Two-electron density-matrix bounds for the H₈²⁺ chain at 1.3 Å, (6e, 8o)

The 8 protons lie in order on a line, with the spacing 1.3 Å. H is the Coulomb Hamiltonian of 6 electrons in the 8 natural orbitals of a ¹Ag CASSCF/6-31G solution. This finite model is defined by its integrals in double precision, and its lower bounds say nothing about the continuum.

Orbitals (D2h labels; main atomic weights):
1 (ag): σ; H4/H5 1s 38%, H3/H6 1s 34%
2 (b₁u): σ; H2/H7 1s 43%, H3/H6 1s 35%
3 (ag): σ; H4/H5 1s 44%, H2/H7 1s 31%
4 (b₁u): mixed σ; H4/H5 1s 37%, H1/H8 1s 29%, H3/H6 1s 25%
5 (ag): mixed σ; H3/H6 1s 46%, H1/H8 1s 38%
6 (b₁u): σ*; H4/H5 1s 51%, H1/H8 1s 27%
7 (ag): σ*; H2/H7 1s 46%, H1/H8 1s 29%
8 (b₁u): σ*; H2/H7 1s 43%, H1/H8 1s 26%

The determinant Φ with occupations |22200000⟩ lies at −3.2107 hartree. E is H's lowest singlet eigenvalue, in millihartree (mEh) from there, and −E will be called the correlation energy. How closely does each positivity condition bound E, and what does it forbid?

Energy bounds are rounded outwards (lower ones down, upper ones up). The gaps and percentages that follow come from the printed numbers, and are rounded down where marked ≥.

⟨H⟩ is linear in the one- and two-electron density matrices (the moments), so its minimum under conditions that every state obeys is a lower bound, here certified in interval arithmetic. The minimizing moments are called the optimum. With annihilators a, occupations n = a†a and their total N, ⟨B†B⟩ ≥ 0 for any linear combination B of monomials aa (D), a†a† (Q) or a†a (G). For aaa (T1) or a†aa (T2), the three-electron terms cancel in ⟨B†B + BB†⟩ ≥ 0. The moments are spin-invariant, and obey the sum rules ⟨X(N − 6)⟩ = ⟨XS_z⟩ = 0 for X = 1 or a†a. So the 6 electrons form 6 singlet and 9 triplet pairs, and the 10 holes 15 and 30. The 580 distinct moments fill blocks of these sizes.
operators | Ag | B₁u
D, Q, spin 0 | 20 | 16
D, Q, spin 1 | 12 | 16
G, spin 0 | 32 | 32
G, spin 1 | 32 | 32
T1, spin 1/2 | 84 | 84
T1, spin 3/2 | 28 | 28
T2, spin 1/2 | 256 | 256
T2, spin 3/2 | 112 | 112

H couples Φ by V = 83 mEh to a function with occupations |22020000⟩ that lies Δ = 277 above it, so those two alone reach about Δ/2 − √(V² + Δ²/4) = −23. Full CI (600 ¹Ag functions) gives a state Ψ with the leading weights |22200000⟩ 0.790, |22020000⟩ 0.060, |21111000⟩ 0.030, |12110100⟩ 0.024, |11201100⟩ 0.0098, |11211000⟩ 0.0092 and occupations 1.905, 1.875, 1.777, 0.237, 0.098, 0.064, 0.022, 0.022. Ψ proves E ≤ −147.660 and is numerically exact, so a lower bound's gap to that is its own slack. Among cheaper upper bounds, CISD (72 functions) gives −132.2, CISDT (236 functions) gives −134.3 and CISDTQ (461 functions) gives −147.24.

In the ladder, Pauli caps each spin orbital at one electron. An eigenvalue is the least value of a condition's mean square over B with coefficients of norm 1, and the last column has those below −10⁻⁵ of the next two conditions, at each optimum.
conditions | E ≥ | gap | gap over −E | seconds | eigenvalues
D | −1861 | 1713.34 | 1160% | 0.2 | Q −2.0, G −5.9
D+Pauli | −1592 | 1444.34 | 978% | 0.2 | Q −1.0, G −3.6
DQ | −840 | 692.34 | 469% | 0.2 | G −1.9, T1 −0.50
DG | −181.8 | 34.14 | 23% | 0.3 | Q −0.098, T1 −0.10
DQG | −171.3 | 23.64 | 16% | 0.3 | T1 −0.028, T2 −0.035
DQG+T1 | −157.51 | 9.85 | 6.7% | 0.5 | T2 −0.010
DQG+T2 | −149.71 | 2.05 | 1.4% | 4.7 | T1 −0.0029
DQG+T1+T2 | −149.037 | 1.377 | 0.93% | 4.0 | –

D alone lets orbital 2 [σ] hold 2.81 electrons, and Pauli closes 16% of the D gap.

The D+Pauli optimum violates Q, for example on orbitals 1, 2 [σ]. Take B₁ = a†₂↑a†₂↓ and B₂ = a†₁↑a†₁↓.
rounded mean of | Ψ | D+Pauli
B₁†B₁ = (1−n₂↑)(1−n₂↓) = 1 − n₂↑ − n₂↓ + n₂↑n₂↓ | 0.028 | 0.330
B₂†B₂ = (1−n₁↑)(1−n₁↓) = 1 − n₁↑ − n₁↓ + n₁↑n₁↓ | 0.018 | 0.260
B₁†B₂ = a₂↓a₂↑a†₁↑a†₁↓ = a†₁↑a†₁↓a₂↓a₂↑ | 0.016 | −1.199
In the last column the cross term's size exceeds the Cauchy–Schwarz limit √(0.330×0.260) = 0.293. For B = B₁ + B₂, ⟨B†B⟩ = 0.330 + 0.260 − 2×1.199 = −1.808, against 0.078 in Ψ. In all, Q closes 52% of the D+Pauli gap. Imposing this 2×2 block alone gives E ≥ −1502, or 12% of the gain from Q. All of Q on these 2 orbitals gives E ≥ −1404, or 25% of that gain.

The DQ optimum violates G, for example on orbitals 1, 2 [σ]. Take B₁ = a†₂↑a₁↓ and B₂ = a†₁↑a₂↓.
rounded mean of | Ψ | DQ
B₁†B₁ = n₁↓(1−n₂↑) = n₁↓ − n₁↓n₂↑ | 0.047 | 0.061
B₂†B₂ = (1−n₁↑)n₂↓ = n₂↓ − n₁↑n₂↓ | 0.032 | 0.057
B₁†B₂ = a†₁↓a₂↑a†₁↑a₂↓ = −a†₁↑a†₁↓a₂↓a₂↑ | −0.016 | 0.711
In the last column the cross term's size exceeds the Cauchy–Schwarz limit √(0.061×0.057) = 0.059. For B = B₁ − B₂, ⟨B†B⟩ = 0.061 + 0.057 − 2×0.711 = −1.304, against 0.111 in Ψ. In all, G closes 97% of the DQ gap. Imposing this 2×2 block alone gives E ≥ −838, or 0.3% of the gain from G. All of G on these 2 orbitals gives E ≥ −835, or 0.7% of that gain.

The DG optimum violates Q, for example on orbitals 2, 3 [σ] and 4 [mixed σ]. Take B₁ = a†₄↑a†₄↓, B₂ = a†₃↑a†₃↓ and B₃ = a†₂↑a†₂↓.
rounded mean of | Ψ | DG
B₁†B₁ = (1−n₄↑)(1−n₄↓) = 1 − n₄↑ − n₄↓ + n₄↑n₄↓ | 0.844 | 0.756
B₂†B₂ = (1−n₃↑)(1−n₃↓) = 1 − n₃↑ − n₃↓ + n₃↑n₃↓ | 0.075 | 0.139
B₃†B₃ = (1−n₂↑)(1−n₂↓) = 1 − n₂↑ − n₂↓ + n₂↑n₂↓ | 0.028 | 0.055
B₁†B₂ = a₄↓a₄↑a†₃↑a†₃↓ = a†₃↑a†₃↓a₄↓a₄↑ | −0.231 | −0.258
B₁†B₃ = a₄↓a₄↑a†₂↑a†₂↓ = a†₂↑a†₂↓a₄↓a₄↑ | −0.082 | −0.117
B₂†B₃ = a₃↓a₃↑a†₂↑a†₂↓ = a†₂↑a†₂↓a₃↓a₃↑ | 0.028 | −0.068
For B = B₁ + 2B₂ + 2B₃, the last column gives ⟨B†B⟩ = 0.756 + 4×0.139 + 4×0.055 − 4×0.258 − 4×0.117 − 8×0.068 = −0.512, against 0.228 in Ψ. In all, Q closes 31% of the DG gap. Imposing this 3×3 block alone gives E ≥ −181.3, or 4.8% of the gain from Q. All of Q on these 3 orbitals gives E ≥ −181.2, or 5.7% of that gain.

The DQG optimum violates T1, for example on orbitals 1, 2, 3 [σ], 4, 5 [mixed σ] and 6 [σ*]. Take B₁ = a₄↑a₃↑a₂↑, B₂ = a₆↑a₃↑a₂↑ and B₃ = a₅↑a₃↑a₁↑ (braces are anticommutators).
rounded mean of | Ψ | DQG
{B₁†, B₁} = n₂↑n₃↑n₄↑ + (1−n₂↑)(1−n₃↑)(1−n₄↑) = 1 − n₂↑ − n₃↑ − n₄↑ + n₂↑n₃↑ + n₂↑n₄↑ + n₃↑n₄↑ | 0.0192 | 0.0243
{B₂†, B₂} = n₂↑n₃↑n₆↑ + (1−n₂↑)(1−n₃↑)(1−n₆↑) | 0.0152 | 0.0163
{B₃†, B₃} = n₁↑n₃↑n₅↑ + (1−n₁↑)(1−n₃↑)(1−n₅↑) | 0.0186 | 0.0045
{B₁†, B₂} = [n₂↑n₃↑ − (1−n₂↑)(1−n₃↑)]a†₄↑a₆↑ = −(1 − n₂↑ − n₃↑)a†₄↑a₆↑ | 0.0011 | 0.0101
{B₁†, B₃} = [n₃↑ + (1−n₃↑)]a†₂↑a†₄↑a₅↑a₁↑ = a†₂↑a†₄↑a₅↑a₁↑ | −0.0102 | −0.0119
{B₂†, B₃} = [n₃↑ + (1−n₃↑)]a†₂↑a†₆↑a₅↑a₁↑ = a†₂↑a†₆↑a₅↑a₁↑ | 0.0111 | 0.0093
For B = B₁ − B₂ + B₃, the last column gives ⟨B†B + BB†⟩ = 0.0243 + 0.0163 + 0.0045 − 2×0.0101 − 2×0.0119 − 2×0.0093 = −0.0175, against 0.0082 in Ψ. In all, T1 closes 58% of the DQG gap. Imposing this 3×3 block alone gains next to nothing. All of T1 on these 6 orbitals gives E ≥ −168.1, or 23% of the gain from T1.

The DQG optimum violates T2, for example on orbitals 1, 2 [σ] and 4 [mixed σ]. Take B₁ = a†₁↓a₄↑a₂↑ and B₂ = a†₂↓a₄↑a₁↑.
rounded mean of | Ψ | DQG
{B₁†, B₁} = (1−n₁↓)n₂↑n₄↑ + n₁↓(1−n₂↑)(1−n₄↑) = n₁↓ − n₁↓n₂↑ − n₁↓n₄↑ + n₂↑n₄↑ | 0.0318 | 0.0162
{B₂†, B₂} = n₁↑(1−n₂↓)n₄↑ + (1−n₁↑)n₂↓(1−n₄↑) | 0.0278 | 0.0127
{B₁†, B₂} = −[n₄↑ + (1−n₄↑)]a†₂↑a†₂↓a₁↓a₁↑ = −a†₂↑a†₂↓a₁↓a₁↑ | −0.0162 | −0.0174
In the last column the cross term's size exceeds the Cauchy–Schwarz limit √(0.0162×0.0127) = 0.0143. For B = B₁ + B₂, ⟨B†B + BB†⟩ = 0.0162 + 0.0127 − 2×0.0174 = −0.0059, against 0.0272 in Ψ. In all, T2 closes 91% of the DQG gap. Imposing this 2×2 block alone gains next to nothing. All of T2 on these 3 orbitals gains next to nothing.

The DQG+T1 optimum violates T2, for example on orbitals 1, 2, 3 [σ] and 4, 5 [mixed σ]. Take B₁ = a†₅↓a₄↑a₁↑, B₂ = a†₁↓a₃↑a₂↑, B₃ = a†₂↓a₃↑a₁↑ and B₄ = a†₁↓a₂↑a₁↑, with {B₁†, B₂} = 0.
rounded mean of | Ψ | DQG+T1
{B₁†, B₁} = n₁↑n₄↑(1−n₅↓) + (1−n₁↑)(1−n₄↑)n₅↓ = n₅↓ + n₁↑n₄↑ − n₁↑n₅↓ − n₄↑n₅↓ | 0.0855 | 0.0976
{B₂†, B₂} = (1−n₁↓)n₂↑n₃↑ + n₁↓(1−n₂↑)(1−n₃↑) | 0.0227 | 0.0245
{B₃†, B₃} = n₁↑(1−n₂↓)n₃↑ + (1−n₁↑)n₂↓(1−n₃↑) | 0.0302 | 0.0224
{B₄†, B₄} = n₁↑(1−n₁↓)n₂↑ + (1−n₁↑)n₁↓(1−n₂↑) | 0.0174 | 0.0145
{B₁†, B₃} = [n₁↑ + (1−n₁↑)]a†₂↓a†₄↑a₅↓a₃↑ = a†₂↓a†₄↑a₅↓a₃↑ | −0.0224 | −0.0277
{B₁†, B₄} = [n₁↑ + (1−n₁↑)]a†₁↓a†₄↑a₅↓a₂↑ = a†₁↓a†₄↑a₅↓a₂↑ | 0.0021 | 0.0018
{B₂†, B₃} = −[n₃↑ + (1−n₃↑)]a†₂↑a†₂↓a₁↓a₁↑ = −a†₂↑a†₂↓a₁↓a₁↑ | −0.0162 | −0.0158
{B₂†, B₄} = −[(1−n₁↓)n₂↑ − n₁↓(1−n₂↑)]a†₃↑a₁↑ = (n₁↓ − n₂↑)a†₃↑a₁↑ | 0.0019 | 0.0041
{B₃†, B₄} = [n₁↑ + (1−n₁↑)]a†₁↓a†₃↑a₂↓a₂↑ = a†₁↓a†₃↑a₂↓a₂↑ | 0.0063 | 0.0062
For B = B₁ + 2B₂ + 3B₃ − 2B₄, the last column gives ⟨B†B + BB†⟩ = 0.0976 + 4×0.0245 + 9×0.0224 + 4×0.0145 − 6×0.0277 − 4×0.0018 − 12×0.0158 − 8×0.0041 − 12×0.0062 = −0.0150, against 0.0897 in Ψ. In all, T2 closes 86% of the DQG+T1 gap. Imposing this 4×4 block alone gains next to nothing. All of T2 on these 5 orbitals gives E ≥ −157.38, or 1.5% of the gain from T2.

The optima's moments, here and above, are uncertified. In this selection, n with no arrow counts both spins, and S is an orbital's spin.
rounded mean of | Ψ | DQG+T1+T2 | DQG+T1 | DQG | DQ
n₁ | 1.905 | 1.902 | 1.897 | 1.877 | 1.001
n₂ | 1.875 | 1.870 | 1.865 | 1.852 | 0.993
n₃ | 1.777 | 1.768 | 1.739 | 1.684 | 0.967
n₄ | 0.237 | 0.246 | 0.270 | 0.307 | 0.981
n₅ | 0.098 | 0.104 | 0.110 | 0.135 | 0.986
n₆ | 0.064 | 0.065 | 0.065 | 0.077 | 0.852
n₇ | 0.022 | 0.024 | 0.028 | 0.036 | 0.122
n₈ | 0.022 | 0.022 | 0.026 | 0.032 | 0.099
a†₄↑a†₄↓a₃↓a₃↑ | −0.231 | −0.233 | −0.238 | −0.260 | −0.501
a†₅↑a†₅↓a₂↓a₂↑ | −0.094 | −0.094 | −0.085 | −0.095 | −0.644
a†₄↑a†₄↓a₂↓a₂↑ | −0.082 | −0.081 | −0.073 | −0.075 | −0.529
S₁·S₃ | −0.020 | −0.019 | −0.019 | −0.015 | −0.084
S₂·S₃ | −0.019 | −0.019 | −0.014 | −0.005 | −0.053

So −149.037 ≤ E ≤ −147.660. CISD provably holds at least 132.2/171.3 ≥ 77.1% of the correlation energy by DQG, and 132.2/149.037 ≥ 88.7% by DQG+T1+T2.